An electron in a hexagonal nanocrystal with 14 facets

In nm, the crystal is cut out by z ≥ −5, x ≤ 6, z ≤ 5 and x − z ≤ 9, with their images under rotations by 60° about z. Bound the lowest eigenvalue λ of the continuum −∇² with hard walls, and the confinement energy 38.1λ/m meV for an effective mass of m = 0.067 electron masses.

Bounds are rounded outwards (lower ones down, upper ones up). Gaps, percentages and energies in meV come from the printed bounds.

facet | copies | corners | area | distance from (0, 0, −1/2) | copies×area/distance
z = −5 | 1 | (−4, −4√3/3, −5), (0, −8√3/3, −5), (4, −4√3/3, −5), (4, 4√3/3, −5), (0, 8√3/3, −5), (−4, 4√3/3, −5) | 32√3 | 9/2 | 64√3/9
x = 6 | 6 | (6, −2√3, −3), (6, 2√3, −3), (6, 2√3, 5), (6, −2√3, 5) | 32√3 | 6 | 32√3
z = 5 | 1 | (−6, −2√3, 5), (0, −4√3, 5), (6, −2√3, 5), (6, 2√3, 5), (0, 4√3, 5), (−6, 2√3, 5) | 72√3 | 11/2 | 144√3/11
x − z = 9 | 6 | (4, −4√3/3, −5), (4, 4√3/3, −5), (6, 2√3, −3), (6, −2√3, −3) | 20√6/3 | 17√2/4 | 160√3/17

The volume is 48√3 + 384√3 + 132√3 + 340√3/3 = 2032√3/3, and a ball of that volume has a lower level (Faber–Krahn), so λ ≥ 0.2305. A trial state that is constant on scaled copies of the surface gives λ ≤ π²Σ(area/distance)/(3×volume) ≈ π²×106.72/(3×1173.2), at most 0.2993.

The section at height z has the area S = 162√3 + 36√3 z + 2√3 z² for −5 ≤ z ≤ −3 and 72√3 for −3 ≤ z ≤ 5. By Faber–Krahn in the plane it costs at least V = (2.4048255…)²π/S, so the lowest level of −f″ + Vf is a lower bound. With each slab's least V, integrate −f″ + Vf = 0.244f downwards from f(5) = 0:

down to z | largest S | V ≥ | −f′/f
4.5 | 124.7 | 0.145 | 1.98
4 | 124.7 | 0.145 | 0.967
3.5 | 124.7 | 0.145 | 0.616
3 | 124.7 | 0.145 | 0.432
2.5 | 124.7 | 0.145 | 0.314
2 | 124.7 | 0.145 | 0.228
1.5 | 124.7 | 0.145 | 0.160
1 | 124.7 | 0.145 | 0.102
0.5 | 124.7 | 0.145 | 0.049
0 | 124.7 | 0.145 | −0.00076
−0.5 | 124.7 | 0.145 | −0.051
−1 | 124.7 | 0.145 | −0.103
−1.5 | 124.7 | 0.145 | −0.162
−2 | 124.7 | 0.145 | −0.230
−2.5 | 124.7 | 0.145 | −0.317
−3 | 124.7 | 0.145 | −0.437
−3.5 | 124.7 | 0.145 | −0.624
−4 | 104.8 | 0.173 | −0.961
−4.5 | 86.60 | 0.209 | −1.89
−5 | 70.148 | 0.259 | −33

With no node, λ ≥ 0.244. Among states even under x → −x and y → −y, Liu's Crouzeix–Raviart bound (11334 faces) puts the first two levels above 0.232 and 0.469. Given the second, Lehmann–Goerisch turns each Ritz upper bound into a lower one, here with polynomials on 58 tetrahedra:

degree | functions | lower | upper | gap/upper | time
2 | 66 | 0.244 | 0.258 | 5.4% | 20 ms
3 | 235 | 0.25084 | 0.25133 | 0.19% | 40 ms
4 | 572 | 0.251068 | 0.251155 | 0.035% | 80 ms
6 | 1982 | 0.251112 | 0.251125 | 0.0052% | 0.4 s

With 0.251112 ≤ λ ≤ 0.251125, the energy is 142.796 to 142.804 meV, of which Faber–Krahn proves 92% and the slices 97%. The lowest level that is odd under x → −x lies in [0.48316, 0.48383], by the same method, so it is 131.94 to 132.34 meV higher.